Effective mass along ∇x from the ground state's density, in an orthorhombic lattice with space group Pnna

In the infinite continuum, H = −∇² + (∇²√ρ)/√ρ has ground state √ρ, where

ρ = 1 + 0.4 C₁ − 0.3 C₂ + 0.6 C₃
C₁ = sin x sin z
C₂ = cos y cos z
C₃ = cos x sin y sin z

The coordinates are the phases of the reciprocal basis vectors, in which ∇² = ∂x² + 1.5∂y² + 2∂z². For small k along ∇x the lowest band is φ|k|². Bound φ = m/m*, which is also a mean-field condensate's superfluid fraction at this density.

Bounds are rounded outwards (lower ones down, upper ones up). Percentages come from the printed numbers.

For periodic u, the state √ρ exp(iκ(x + u)) has energy κ²J, where J = ⟨ρ|∇(x + u)|²⟩ is a mean over the cell. The best u is exact to order κ², so φ = min J. Subdividing the cell proves 0.27 ≤ ρ ≤ 1.73, so φ ≥ 0.27. By Cauchy–Schwarz, any conserved current also gives a lower bound. A uniform one gives φ ≥ 1/⟨1/ρ⟩ ≥ 0.87, and straight streamlines (Leggett) the mean of each line's harmonic mean, φ ≥ 0.90. At fixed x, ρ averages to 1, so no u(x) improves on φ ≤ 1.

Any u has a residual r = ∇·ρ∇(x + u), and correcting it would lower J by exactly ⟨r (−∇·ρ∇)⁻¹ r⟩. Replacing ρ there by its extremes puts the minimum between J − R/0.27 and J − R/1.73, where R = ⟨r (−∇²)⁻¹ r⟩. These twelve waves are needed, with −∇²f = tf:

wave | t | mean square
f₁ = cos x sin z | 3 | 1/4
f₂ = sin x sin y sin z | 4.5 | 1/8
f₃ = sin y | 1.5 | 1/2
f₄ = sin 2x | 4 | 1/2
f₅ = cos 2x sin y | 5.5 | 1/4
f₆ = sin y cos 2z | 9.5 | 1/4
f₇ = sin 2x cos 2y | 10 | 1/4
f₈ = cos x cos y sin 2z | 10.5 | 1/8
f₉ = sin 2x cos 2z | 12 | 1/4
f₁₀ = cos 2x sin y cos 2z | 13.5 | 1/8
f₁₁ = sin x sin 2y sin 2z | 15 | 1/8
f₁₂ = sin 2x cos 2y cos 2z | 18 | 1/8

∇x·∇C₁ = f₁, ∇x·∇C₂ = 0 and ∇x·∇C₃ = −f₂. So u = 0 has r = 0.4 f₁ − 0.6 f₂ and R = 0.4²×(1/4)/3 + 0.6²×(1/8)/4.5 ≈ 0.02333, giving 0.913 ≤ φ ≤ 0.987. Next vary u in f₁ and f₂.

−∇·(C₁∇f₁) = (1/2) f₄ − (3/2) f₉
−∇·(C₂∇f₁) = (5/2) f₈
−∇·(C₃∇f₁) = (1/2) f₅ − f₆ − (3/2) f₁₀
−∇·(C₁∇f₂) = (3/8) f₃ − (7/8) f₅ − (11/8) f₆ + (15/8) f₁₀
−∇·(C₂∇f₂) = 2 f₁₁
−∇·(C₃∇f₂) = (1/4) f₄ − (5/8) f₇ − (3/4) f₉ + (9/8) f₁₂

With coefficients c₁ and c₂, J = 1 − 0.2 c₁ + 0.15 c₂ + 0.75 c₁² + 0.5625 c₂². Near its minimum, u = 0.13 f₁ − 0.13 f₂ has J ≈ 0.97668 and
r = 0.01 f₁ − 0.015 f₂ + 0.0195 f₃ − 0.0065 f₄ − 0.0845 f₅ + 0.0065 f₆ − 0.04875 f₇ + 0.0975 f₈ + 0.0195 f₉ + 0.2145 f₁₀ − 0.078 f₁₁ + 0.08775 f₁₂.
Then R ≈ 0.001183 (its largest parts being 36% from f₁₀, 27% from f₅ and 11% from f₃), so 0.9722 ≤ φ ≤ 0.9760. The best u has the symmetry of ∇x·∇ρ, and all such waves up to a cutoff give:

symmetrized waves in u | J ≤ | φ ≥ | φ ≤ | width/(1 − φ) | time
4 with t ≤ 4.5 | 0.9766 | 0.9724 | 0.9759 | 14% | 0.9 ms
9 with t ≤ 9.5 | 0.9762 | 0.9732 | 0.9758 | 11% | 0.8 ms
20 with t ≤ 16.5 | 0.97539 | 0.97494 | 0.97533 | 1.6% | 0.9 ms
45 with t ≤ 27 | 0.975278 | 0.975167 | 0.975261 | 0.38% | 5 ms
100 with t ≤ 47 | 0.9752438 | 0.9752360 | 0.9752426 | 0.027% | 2 ms
225 with t ≤ 81 | 0.97524120 | 0.97524085 | 0.97524115 | 0.0012% | 8 ms

So 1.02538741 ≤ m*/m ≤ 1.02538773. Second order in ρ − 1 gives 1 − 0.02333, which is provably too high, by about 5.8% of 1 − φ. Along ∇y, φ lies in [0.9737, 0.9738], so that direction is heavier. Along ∇z, φ lies in [0.9363, 0.9364], so that direction is heavier.

Changing the modulation gives:

ρ | second order | certified φ
1 + 0.2 C₁ − 0.15 C₂ + 0.3 C₃ | 0.9942 | [0.9940, 0.9941]
1 − 0.3 C₂ + 0.6 C₃ | 0.9900 | [0.9896, 0.9897]
1 + 0.4 C₁ + 0.6 C₃ | 0.9767 | [0.9754, 0.9755]
1 + 0.4 C₁ − 0.3 C₂ | 0.9867 | [0.9863, 0.9864]